A copper complex with 3 nuclei, in a field

An electron spin 1/2 has H = 10 Sᶻ + Σ A S·I (model values, MHz) with 1 × ⁶³Cu (I = 3/2, A = 8) and 2 × ³¹P (I = 1/2, A = 2). Bound the lowest energy E at M = Sᶻ + Σ Iᶻ = 0 and 1.

Bounds are rounded outwards (lower ones down, upper ones up), and the pieces' minima and the coefficients in Hψ/ψ are rounded down. Gains and percentages come from the printed bounds.

A star of bonds has no sign problem, so by Perron–Frobenius each group's total spin K is maximal in the lowest state, K = (3/2, 1). Give each a piece A S·K + βSᶻ − μm, with m = Sᶻ + Kᶻ. These sum to H − μM if Σβ = 10 + μ, and then E ≥ μM + the sum of their minima. Their lower Breit–Rabi levels are −A/4 − μm − ½√(A²(K+½)² + 2Aβm + β²), or AK/2 ± β/2 − μm in the stretched states m = ±(K+½). With μ = 0, β = (8, 2) gives E ≥ −12.584 − 2.562 = −15.146 at every M.

Barta's bound is E ≥ min Hψ/ψ for any ψ > 0, with the off-diagonal elements made negative. View a group as 2K qubits with n up, and take ψ = Π zⁿ. To the diagonal energy, flip-flops add −Σ|A|z(2K − n)/2 with the electron up, and −Σ|A|n/(2z) with it down.

M = 0. The basis state Sᶻ = −1/2, Kᶻ = (3/2, −1) gives E ≤ −(10 + 8×3/2 − 2×1)/2 = −10. With μ = −1.3 the minima are:
  A = 8, β = 6, at m = 1: −2 + 1.3 − ½√(16² + 96 + 6²) ≥ −10.549
  A = 2, β = 2.7, at m = −1/2: −0.5 − 0.65 − ½√(3² − 5.4 + 2.7²) ≥ −2.800
So E ≥ −10.549 − 2.800 = −13.349. With z = (1.5, 1), Hψ/ψ is at least:
  electron up, Σn = 2: −22 + 10n₁ + 2n₂, least at (0, 2): −18
  electron down, Σn = 3: 2 − 6.667n₁ − 2n₂, least at (3, 0): −18.001
So E ≥ −18.001 by Barta. Diagonalizing 6 states certifies [−12.7465, −12.7464], with ⟨Kᶻ⟩ ≈ (1.23, −0.87).

M = 1. The basis state Sᶻ = −1/2, Kᶻ = (3/2, 0) gives E ≤ −(10 + 8×3/2)/2 = −11. With μ = −0.8 the minima are:
  A = 8, β = 5.5, at m = 1: −2 + 0.8 − ½√(16² + 88 + 5.5²) ≥ −10.873
  A = 2, β = 3.7, at m = −1/2: −0.5 − 0.4 − ½√(3² − 7.4 + 3.7²) ≥ −2.856
So E ≥ −10.873 − 2.856 − 0.8 = −14.529. With z = (2.5, 13), Hψ/ψ is at least:
  electron up, Σn = 3: −58 + 14n₁ + 14n₂, least at (3, 0): −16
  electron down, Σn = 4: 2 − 5.6n₁ − 1.077n₂, least at (3, 1): −15.877
So E ≥ −16 by Barta. Diagonalizing 5 states certifies [−13.5472, −13.5471], with ⟨Kᶻ⟩ ≈ (1.31, 0.07).

Each bound's distance from the upper end of E's enclosure, relative to that end's gain below the basis state. The last two bounds optimize a log ψ that is quadratic in the n's:
M | gain | pieces | Barta | quadratic, lower | quadratic, upper
0 | 2.7464 | 22% | 191% | −12.7493 (0.11%) | −12.7459 (0.018%)
1 | 2.5471 | 39% | 96.3% | −13.5472 (<0.01%) | −13.5471 (<0.01%)